A moment hierarchy for spins 1 on an 11-site fragment of the body-centred cubic lattice

All 11 sites have spin s = 1. H = Σ J Sᵢ·Sⱼ over 16 bonds:
J = 1 on 1–2, 1–3, 2–4, 2–6, 2–7, 3–5, 3–6, 3–8, 4–9, 5–9, 6–9, 6–10, 7–10, 8–10, 9–11, 10–11
It has 177,147 states and 24 site symmetries. Enclose its ground-state energy E₀.

Bounds are rounded outwards (lower ones down, upper ones up). Gaps and percentages come from the printed bounds.

Luttinger–Tisza. As a matrix, J + diag(μ) ⪰ 0 for μ = 2 on {1,4,5,7,8,11} and 4 on {2,3,6,9,10}. Then H + ½Σ μSᵢ² is a sum of squares, and E₀ ≥ −½Σ μ s(s+1) = −½(6×2×2 + 5×4×2) ≥ −32.000. With s² instead, unentangled states have ⟨H⟩ ≥ −16.000.

Or split H into solvable pieces and their symmetry images, and add up the minima. S(A) sums the spins on the sites A:
  S₂·S(1,4,6,7) ≥ −1×(4 + 1) = −5; likewise S₃·S(1,5,6,8), S₉·S(4,5,6,11) and S₁₀·S(6,7,8,11)
So E₀ ≥ −4×5 = −20. Luttinger–Tisza's optimum would make S₂·S(1,4,6,7) ≈ −8.0, below its minimum.

From above, couple spins of sizes a and b to c (a ⊗ b → c), step by step. In a coupled state Sᵢ acts as gᵢS(A) (projection theorem), with g = 1 at first. Joining A to B adds the energy K times the product S(A)·S(B), where K = Σ J gᵢgⱼ over the bonds between them:
  Align S(1,5) to 2: g = 1/2.
  Align S(2,9) to 2: g = 1/2.
  Align S(6,7,8,11) to 4: g = 1/4.
  S(6,7,8,11) with S₁₀, 4 ⊗ 1 → 3: product (12 − 20 − 2)/2 = −5, K = 4×1×(1/4) = 1, energy −5; g scales by (20 − 5)/12 = 5/4 and −1/4.
  S(1,5) with S(6,7,8,10,11), 2 ⊗ 3 → 5: product (30 − 6 − 12)/2 = 6, K = 0, energy 0; g scales by (6 + 6)/30 = 2/5 and 3/5.
  S(1,5,6,7,8,10,11) with S₃, 5 ⊗ 1 → 4: product (20 − 30 − 2)/2 = −6, K = 2×1×(1/5) + 2×1×(3/16) = 0.775, energy −4.65; g scales by (30 − 6)/20 = 6/5 and −1/5.
  S(1,3,5,6,7,8,10,11) with S₄, 4 ⊗ 1 → 5: product (30 − 20 − 2)/2 = 4, K = 0, energy 0; g scales by (20 + 4)/30 = 4/5 and 1/5.
  S(1,3…8,10,11) with S(2,9), 5 ⊗ 2 → 3: product (12 − 30 − 6)/2 = −12, K = 2×1×(24/125)×(1/2) + 2×1×(1/5)×(1/2) + 4×1×(9/50)×(1/2) = 0.752, energy −9.024.
So E₀ ≤ −5 − 4.65 − 9.024 = −18.674, with S = 3.

Matrix-product states of spin 3 keeping 10, 30, 100 and 129 multiplets (1 s) certify E₀ ≤ −19.442, −19.4896, −19.4905 and −19.4905. From below, minimize ⟨H⟩ over moments that obey ⟨O†O⟩ ≥ 0 for O in a growing span of operators, and two commutator conditions that any ground state meets. Quadratics are Sᵢ·Sⱼ, Sᵢ×Sⱼ and the symmetric traceless tensors SᵢᵃSⱼᵇ (also with i = j). Gaps are relative to the best trial energy, −19.4905:
  the identity and the 11 spins, which is Luttinger–Tisza with the best μ (7 moments, <0.1 s): E₀ ≥ −32.000, gap 64%
  + quadratics on the 16 bonds (41 moments, <0.1 s): E₀ ≥ −20.456, gap 5.0%
  + quadratics on 40 pairs within distance 2 (100 moments, 0.1 s): E₀ ≥ −19.647, gap 0.80%
  + quadratics on all 55 pairs (107 moments, 0.1 s): E₀ ≥ −19.559, gap 0.35%
  + ⟨[H, Sᵢ·Sⱼ×Sₖ]⟩ = 0 (107 moments, 0.1 s): E₀ ≥ −19.557, gap 0.34%
  + ⟨[O†, [H, O]]⟩ ≥ 0 (107 moments, 0.3 s): E₀ ≥ −19.548, gap 0.30%
  + Sᵢ(Sⱼ·Sₖ) and Sᵢ·Sⱼ×Sₖ on connected sites (407 moments, 0.5 s): E₀ ≥ −19.4990, gap 0.044%
So −1.77264 ≤ E₀/11 ≤ −1.77186. Entanglement gains at least −16 + 19.4905 = 3.4905, and the enclosure's width, 0.0085, is 0.24% of that.

The quadratics gain 12.441 in reaching −19.559. That bound falls to −20.427 (7% of the gain lost) without Sᵢ·Sⱼ, falls to −23.919 (35% of the gain lost) without Sᵢ×Sⱼ and barely changes without the tensors.

Uncertified mean ⟨Sᵢ·Sⱼ⟩ in the last relaxation (trial state in brackets):
  distance 1: −1.241 (−1.241) on 12 pairs like 1–2, −1.152 (−1.151) on 4 pairs like 2–6
  distance 2: 0.938 (0.938) on 12 pairs like 1–4, 0.955 (0.955) on 6 pairs like 1–6, 0.878 (0.878) on 6 pairs like 2–3
  distance 3: −0.865 (−0.867) on 12 pairs like 1–9
  distance 4: 0.876 (0.878) on 3 pairs like 1–11
The pieces' gap of 2.6% arises as the trial state's unrounded correlations give S₂·S(1,4,6,7) ≈ −4.87 against −5.

With ⟨H⟩ at most the trial energy, quadratics and commutators certify that in any ground state ⟨Sᵢ·Sⱼ⟩, averaged over the 4 pairs like 2–6, is in [−1.177, −1.118], below the unentangled limit −1. Likewise 11.7 ≤ S(S+1) ≤ 12.4, so the total spin is 3. As no loop is frustrated, Lieb–Mattis agrees.